The head of the 3 ← 0 band of ³⁹K¹²C

For the ⁴Σ⁻ state of ³⁹K¹²C, with electron spin ignored, let ρ = r/(2.567 Å) > 0 be the scaled bond length and z = 1 − 1/ρ. At rotational quantum number J, in cm⁻¹,

H_J = 0.2788(−d²/dρ² + J(J + 1)/ρ²) + V, V = 106500z² − 102000z³ − 154000z⁴ − 76000z⁵ + 2000000z⁶.

The constant B = 0.2788 belongs to the reduced mass 9.1745 u. V was fitted to B3LYP/def2-TZVPP energies from 2.21 to 3.19 Å (rms error 2 cm⁻¹ about its unrounded minimum) and made to keep a single well outside that range; the rounded numbers define H_J.

Its eigenvalues are E(v, J), v = 0, 1, …. The R branch has lines R(J) = E(3, J + 1) − E(0, J). Find a J at which they stop rising and turn back, and prove it. All claims are about this model, not about experiment.

Bounds, including derived ones, are rounded outwards (lower ones down, upper ones up). Widths come from the rounded bounds, not all of which are printed.

An uncertified grid solution has rotational constants B₀ = 0.277467 and B₃ = 0.269316. With m = J + 1 the lines are then near 1001.73 + 0.546783m − 0.008151m², highest at J ≈ 32.54. The centrifugal term −4Dm³, with D = 0.2788²/106500 = 7.30×10⁻⁷, moves this to 32.0, and the grid's own lines peak at J = 32. A proof needs opposite signs for

R(32) − R(31) = E(3, 33) − E(3, 32) − E(0, 32) + E(0, 31),
R(33) − R(32) = E(3, 34) − E(3, 33) − E(0, 33) + E(0, 32).

Upper bounds alone decide neither. Sharp lower bounds up to v = 3 need a rough one on v = 4. Sturm's theorem gives V ≥ 77400(z − 0.0024)² − 2 on z < 1. This Kratzer potential has the exact levels 77400·0.9976²·(1 − g/n²) − 2, with g = 77400/0.2788 = 277618.364 and n = v + ½ + √(g + (J + ½)²). Hence E(4, 31) ≥ 1564.5 (n = 532.335784), E(4, 32) ≥ 1581.6 (n = 532.396405), E(4, 33) ≥ 1599.4 (n = 532.458914) and E(4, 34) ≥ 1617.6 (n = 532.523309).

At J = 33, the 4 functions ρ^(603.7 + k) exp(−595ρ), k = 0, 1, 2, 3, have Ritz values θ = 481.9772, 818.3321, 1149.3862, 1475.2629, rounded up. The residuals (H − θᵢ)φᵢ of the Ritz vectors have the Gram matrix

G ≈ [6.22795, −30.3309, 2.44837, 3.36227; −30.3309, 152.482, −52.7637, 12.2711; 2.44837, −52.7637, 378.284, −121.628; 3.36227, 12.2711, −121.628, 722.481].

The distances to 1599.4 are d = 1117.42, 781.068, 450.014, 124.137. Lehmann's lower bounds are the eigenvalues of the matrix form of Temple's formula,

θᵢδᵢⱼ − Gᵢⱼ/√(dᵢdⱼ) ≈ [481.9716, 0.0325, −0.0035, −0.0090; 0.0325, 818.1368, 0.0890, −0.0394; −0.0035, 0.0890, 1148.5455, 0.5146; −0.0090, −0.0394, 0.5146, 1469.4429],

namely E(0, 33) ≥ 481.9715, E(1, 33) ≥ 818.1367, E(2, 33) ≥ 1148.5447 and E(3, 33) ≥ 1469.4436.

The table's first two rows take their upper bounds from ρ^603.7 to ρ^606.7, times exp(−595ρ), and each later row adds one power at either end. Widths of enclosures are relative to 2B = 0.5576, the spacing of lines near the band's origin. Bounds that are not printed are kept to 7 decimals. Lehmann's times leave out optimizing the Kratzer potential and the exponents.

lower bounds | width of E(0, 33) | width of E(3, 33) | R(32) − R(31) | R(33) − R(32) | time
Kratzer | 5150% | 28700% | [−189, 189] | [−189, 189] | 200 ms
Lehmann, 4 functions | 1.0% | 1040% | [−6, 6] | [−6, 6] | 30 ms
Lehmann, 6 functions | 0.0041% | 997% | [−6, 6] | [−6, 6] | 30 ms
Lehmann, 8 functions | 3.6×10⁻⁵% | 2.2% | [−0.007, 0.018] | [−0.024, 0.001] | 30 ms
Lehmann, 10 functions | 1.8×10⁻⁵% | 0.21% | [0.0039, 0.0063] | [−0.0133, −0.0108] | 40 ms
Lehmann, 12 functions | 1.8×10⁻⁵% | 0.0020% | [0.005111, 0.005133] | [−0.012013, −0.011989] | 50 ms

Both signs are first decided with 10 functions. The last row gives

J | E(0, J) | E(3, J + 1) | R(J)
31 | [446.1031616, 446.1031617] | [1456.8636654, 1456.8636751] | [1010.7605037, 1010.7605135]
32 | [463.7650145, 463.7650146] | [1474.530640, 1474.530651] | [1010.7656254, 1010.7656365]
33 | [481.9725070, 481.9725071] | [1492.726131, 1492.726143] | [1010.7536239, 1010.7536360]

So the R branch of ³⁹K¹²C turns back at J = 32, about 9.04 cm⁻¹ above the band's origin. The rigid estimate 32.54 is 1 line too late, and the corrected one, 32.0, names the right line.

Gaps and ratios use the printed bounds unless stated. Intermediate decimals and uncertified values are each rounded from full precision.